The anatomy of a DQG certificate for phosphaethene (H₂CPH), (8e, 8o)

The model geometry is planar Cs, with these bond lengths in Å: C–P 1.67; C–H1 1.09; C–H2 1.09; P–H3 1.43. Angles: H1–C–P 119°, H2–C–P 125°, H3–P–C 97°. Dihedral: H1–C–P–H3 180°. H is the Coulomb Hamiltonian of 8 electrons in the 8 natural orbitals of a ¹A′ CASSCF/cc-pVDZ solution, with 8 inner orbitals (7 a′, 1 a″) kept full. This finite model is defined by its integrals in double precision, and its lower bounds say nothing about the continuum.

Orbitals (Cs labels; main atomic weights):
1 (a′): σ(C–H); H1 1s 28%, C 2s 28%, C 2p 26%
2 (a′): σ(C–H2); C 2p 43%, H2 1s 24%, P 3p 14%
3 (a′): σ(P–H3); H3 1s 38%, P 3p 31%, C 2p 14%
4 (a″): π(C–P); P 3p 50%, C 2p 49%
5 (a″): π*(C–P); C 2p 51%, P 3p 49%
6 (a′): σ*(P–H3); H3 1s 45%, P 3p 37%
7 (a′): σ*(C–H); C 2s 27%, H2 1s 27%, H1 1s 26%
8 (a′): σ*(C–H); C 2p 37%, H2 1s 25%, H1 1s 23%

The determinant Φ with occupations |22220000⟩ lies at −380.3081 hartree. E is H's lowest singlet eigenvalue, in millihartree (mEh) from there, and −E will be called the correlation energy. Which spin and symmetry blocks of the D, Q and G conditions carry the lower bound, and which squares hold its slack?

Energy bounds are rounded outwards (lower ones down, upper ones up). The gaps and percentages that follow come from the printed numbers, except the channels' shares in Φ and Ψ, which are rounded to add up to 100%.

⟨H⟩ is linear in the one- and two-electron density matrices (the moments), so its minimum under conditions that every state obeys is a lower bound, here certified in interval arithmetic. The minimizing moments are called the optimum. With annihilators a, occupations n = a†a and their total N, ⟨B†B⟩ ≥ 0 for any linear combination B of monomials aa (D), a†a† (Q) or a†a (G). For aaa (T1) or a†aa (T2), the three-electron terms cancel in ⟨B†B + BB†⟩ ≥ 0. T2′ is ⟨B†B + CC†⟩ ≥ 0, where C is of type a†aa and B adds single annihilators to it. The moments are spin-invariant, and obey the sum rules ⟨X(N − 8)⟩ = ⟨XS_z⟩ = 0 for X = 1 or a†a. So the 8 electrons form 10 singlet and 18 triplet pairs, as do the 8 holes. The singlet operators are P(p,q) = (a_p↑a_q↓ + a_q↑a_p↓)/√2, P(p,p) = a_p↑a_p↓ and C(p,q) = (a†_p↑a_q↑ + a†_p↓a_q↓)/√2, and the triplets are represented by R(p,q) = a_p↑a_q↑ and M(p,q) = a†_p↑a_q↓. Each condition thus splits into a singlet and a triplet channel, which are matrices with a row for each operator.

Full CI (924 ¹A′ functions) gives a state Ψ with the leading weights |22220000⟩ 0.917, |22202000⟩ 0.048, |22020200⟩ 0.0059, |11220011⟩ 0.0033, |12211010⟩ 0.0029, |02220020⟩ 0.0028 and occupations 1.980, 1.980, 1.976, 1.894, 0.106, 0.024, 0.021, 0.018. Ψ proves E ≤ −85.7818 and is numerically exact, so a lower bound's gap to that is its own slack. DQG gives E ≥ −94.03 in 0.3 s, a gap of 8.2482 mEh, or 9.6% of the correlation energy.

The multipliers found write H − L = Σ w B†B, with L the bound and w ≥ 0 in mEh, up to the sum rules and the spin average. So in Φ the squares add up to −L = 94.03 mEh. These are the largest, with the leading terms of each normalized B (all such details are uncertified).
block | terms of B that annihilate Φ | its other terms | w | ⟨B†B⟩ in Φ | product
G singlet A′ | 0.39 C(6,6) − 0.34 C(1,7) + 0.32 C(4,5) + … | 0.24 C(3,3) − 0.22 C(1,1) + 0.11 C(5,4) − 0.06 C(2,2) − 0.06 C(7,1) + … | 1363 | 0.019 | 25.9
G triplet A′ | 0.63 M(1,7) − 0.60 M(2,8) − 0.34 M(3,8) + … | −0.07 M(7,1) + 0.06 M(8,2) + 0.05 M(5,4) + 0.04 M(8,3) − 0.02 M(6,3) + … | 620 | 0.014 | 8.68
G triplet A′ | 0.82 M(3,6) − 0.46 M(2,6) + 0.20 M(3,8) + … | −0.09 M(6,3) + 0.05 M(6,2) + 0.02 M(5,4) − 0.02 M(6,1) − 0.02 M(8,3) + … | 702 | 0.012 | 8.42
G singlet A′ | 0.63 C(3,6) − 0.49 C(2,6) − 0.32 C(4,5) + … | −0.23 C(4,4) − 0.10 C(5,4) + 0.09 C(3,3) + 0.08 C(1,1) + 0.07 C(6,3) + … | 417 | 0.019 | 7.92
That is 54% of the sum.

In Ψ they add up to the gap, and the bound would be exact if every B annihilated Ψ. These are the largest there.
block | terms of B that annihilate Φ | its other terms | w | ⟨B†B⟩ in Ψ | product
G singlet A″ | 0.68 C(1,4) + 0.55 C(5,7) − 0.34 C(4,1) + … | none above 0.01 | 161 | 0.0045 | 0.725
G singlet A′ | 0.39 C(6,6) − 0.34 C(1,7) + 0.32 C(4,5) + … | 0.24 C(3,3) − 0.22 C(1,1) + 0.11 C(5,4) − 0.06 C(2,2) − 0.06 C(7,1) + … | 1363 | 0.00042 | 0.572
G singlet A″ | 0.72 C(1,5) − 0.59 C(4,7) − 0.21 C(1,4) + … | 0.07 C(5,1) − 0.02 C(7,4) + 0.01 C(5,2) + … | 203 | 0.0028 | 0.568
G singlet A″ | 0.58 C(2,4) − 0.50 C(5,8) + 0.34 C(4,8) + … | none above 0.01 | 75.7 | 0.0048 | 0.363
That is 27% of the sum.

Each channel's share of those two sums, over all its squares before rounding, and the bound without it:
channel | rows | in Φ | in Ψ | E ≥ without it | factor on the gap
D singlet | 36 | 6% | 6% | −96.80 | ×1.34
D triplet | 28 | < 1% | 4% | −94.28 | ×1.03
Q singlet | 36 | 10% | 7% | −97.38 | ×1.41
Q triplet | 28 | < 1% | 4% | −94.16 | ×1.02
G singlet | 64 | 57% | 60% | −326 | ×29.1
G triplet | 64 | 27% | 19% | −102.27 | ×2.00

Without the G singlet, the optimum violates G, for example on orbitals 2 [σ(C–H2)], 3 [σ(P–H3)], 4 [π(C–P)] and 5 [π*(C–P)]. Take B₁ = a†₅↓a₄↓, B₂ = a†₄↑a₅↑ and B₃ = a†₂↑a₃↑.
rounded mean of | Ψ | optimum
B₁†B₁ = n₄↓(1−n₅↓) = n₄↓ − n₄↓n₅↓ | 0.946 | 0.841
B₂†B₂ = (1−n₄↑)n₅↑ = n₅↑ − n₄↑n₅↑ | 0.052 | 0.153
B₃†B₃ = (1−n₂↑)n₃↑ = n₃↑ − n₂↑n₃↑ | 0.010 | 0.066
B₁†B₂ = a†₄↓a₅↓a†₄↑a₅↑ = a†₄↑a†₄↓a₅↓a₅↑ | −0.216 | −0.356
B₁†B₃ = a†₄↓a₅↓a†₂↑a₃↑ = a†₂↑a†₄↓a₅↓a₃↑ | 0.000 | 0.091
B₂†B₃ = a†₅↑a₄↑a†₂↑a₃↑ = a†₂↑a†₅↑a₄↑a₃↑ | 0.000 | 0.067
For B = B₁ + 2B₂ − 2B₃, the last column gives ⟨B†B⟩ = 0.841 + 4×0.153 + 4×0.066 − 4×0.356 − 4×0.091 − 8×0.067 = −0.607, against 0.330 in Ψ.

Without the G triplet, the optimum violates G, for example on orbitals 3 [σ(P–H3)], 4 [π(C–P)], 5 [π*(C–P)] and 6 [σ*(P–H3)]. Take B₁ = a†₅↑a₄↓, B₂ = a†₄↑a₅↓ and B₃ = a†₃↑a₆↓.
rounded mean of | Ψ | optimum
B₁†B₁ = n₄↓(1−n₅↑) = n₄↓ − n₄↓n₅↑ | 0.9446 | 0.9409
B₂†B₂ = (1−n₄↑)n₅↓ = n₅↓ − n₄↑n₅↓ | 0.0506 | 0.0523
B₃†B₃ = (1−n₃↑)n₆↓ = n₆↓ − n₃↑n₆↓ | 0.0087 | 0.0118
B₁†B₂ = a†₄↓a₅↑a†₄↑a₅↓ = −a†₄↑a†₄↓a₅↓a₅↑ | 0.2163 | 0.2197
B₁†B₃ = a†₄↓a₅↑a†₃↑a₆↓ = −a†₃↑a†₄↓a₆↓a₅↑ | −0.0134 | −0.0615
B₂†B₃ = a†₅↓a₄↑a†₃↑a₆↓ = −a†₃↑a†₅↓a₆↓a₄↑ | −0.0045 | −0.0029
For B = B₁ − 3B₂ + 2B₃, the last column gives ⟨B†B⟩ = 0.9409 + 9×0.0523 + 4×0.0118 − 6×0.2197 − 4×0.0615 + 12×0.0029 = −0.0706, against 0.1374 in Ψ.

Without the Q singlet, the optimum violates Q, for example on orbitals 1 [σ(C–H)], 4 [π(C–P)] and 5 [π*(C–P)]. Take B₁ = a†₅↑a†₅↓, B₂ = a†₄↑a†₄↓ and B₃ = a†₁↑a†₁↓.
rounded mean of | Ψ | optimum
B₁†B₁ = (1−n₅↑)(1−n₅↓) = 1 − n₅↑ − n₅↓ + n₅↑n₅↓ | 0.944 | 0.939
B₂†B₂ = (1−n₄↑)(1−n₄↓) = 1 − n₄↑ − n₄↓ + n₄↑n₄↓ | 0.050 | 0.055
B₃†B₃ = (1−n₁↑)(1−n₁↓) = 1 − n₁↑ − n₁↓ + n₁↑n₁↓ | 0.005 | 0.005
B₁†B₂ = a₅↓a₅↑a†₄↑a†₄↓ = a†₄↑a†₄↓a₅↓a₅↑ | −0.216 | −0.221
B₁†B₃ = a₅↓a₅↑a†₁↑a†₁↓ = a†₁↑a†₁↓a₅↓a₅↑ | −0.019 | −0.075
B₂†B₃ = a₄↓a₄↑a†₁↑a†₁↓ = a†₁↑a†₁↓a₄↓a₄↑ | 0.005 | −0.002
For B = B₁ + 3B₂ + 3B₃, the last column gives ⟨B†B⟩ = 0.939 + 9×0.055 + 9×0.005 − 6×0.221 − 6×0.075 − 18×0.002 = −0.333, against 0.119 in Ψ.

Without the D singlet, the optimum violates D, for example on orbitals 4 [π(C–P)], 5 [π*(C–P)] and 8 [σ*(C–H)]. Take B₁ = a₄↓a₄↑, B₂ = a₅↓a₅↑ and B₃ = a₈↓a₈↑.
rounded mean of | Ψ | optimum
B₁†B₁ = n₄↑n₄↓ | 0.944 | 0.939
B₂†B₂ = n₅↑n₅↓ | 0.050 | 0.055
B₃†B₃ = n₈↑n₈↓ | 0.004 | 0.001
B₁†B₂ = a†₄↑a†₄↓a₅↓a₅↑ | −0.216 | −0.223
B₁†B₃ = a†₄↑a†₄↓a₈↓a₈↑ | −0.002 | −0.022
B₂†B₃ = a†₅↑a†₅↓a₈↓a₈↑ | 0.001 | −0.011
For B = B₁ + 3B₂ + 3B₃, the last column gives ⟨B†B⟩ = 0.939 + 9×0.055 + 9×0.001 − 6×0.223 − 6×0.022 − 18×0.011 = −0.225, against 0.140 in Ψ.

Without the D triplet, the optimum violates D, for example on orbitals 1 [σ(C–H)], 2 [σ(C–H2)], 3 [σ(P–H3)] and 7, 8 [σ*(C–H)]. Take B₁ = a₈↑a₃↑, B₂ = a₇↑a₁↑ and B₃ = a₈↑a₂↑.
rounded mean of | Ψ | optimum
B₁†B₁ = n₃↑n₈↑ | 0.006615 | 0.006025
B₂†B₂ = n₁↑n₇↑ | 0.004000 | 0.002629
B₃†B₃ = n₂↑n₈↑ | 0.004212 | 0.002517
B₁†B₂ = a†₃↑a†₈↑a₇↑a₁↑ | 0.001266 | 0.001404
B₁†B₃ = n₈↑a†₃↑a₂↑ | −0.002929 | −0.002749
B₂†B₃ = a†₁↑a†₇↑a₈↑a₂↑ | 0.001273 | 0.001151
For B = 2B₁ − 2B₂ + 3B₃, the last column gives ⟨B†B⟩ = 4×0.006025 + 4×0.002629 + 9×0.002517 − 8×0.001404 − 12×0.002749 − 12×0.001151 = −0.000763, against 0.019816 in Ψ.

Dropping a single symmetry block of G gives these lower bounds, and factors on the gap.
symmetry | rows | singlet | triplet
A′ | 40 | −325 (×29.0) | −102.17 (×1.99)
A″ | 24 | −96.53 (×1.30) | −94.03 (×1.00)

Adding three-index channels to DQG, one at a time:
added | rows | E ≥ | gap closed | seconds
T1 doublet | 168 | −87.610 | 78% | 0.6
T1 quartet | 56 | −92.39 | 20% | 0.3
T2′ doublet | 520 | −85.9397 | 98% | 3.3
T2′ quartet | 224 | −87.82 | 75% | 0.6
all four | 968 | −85.9390 | 98% | 4.2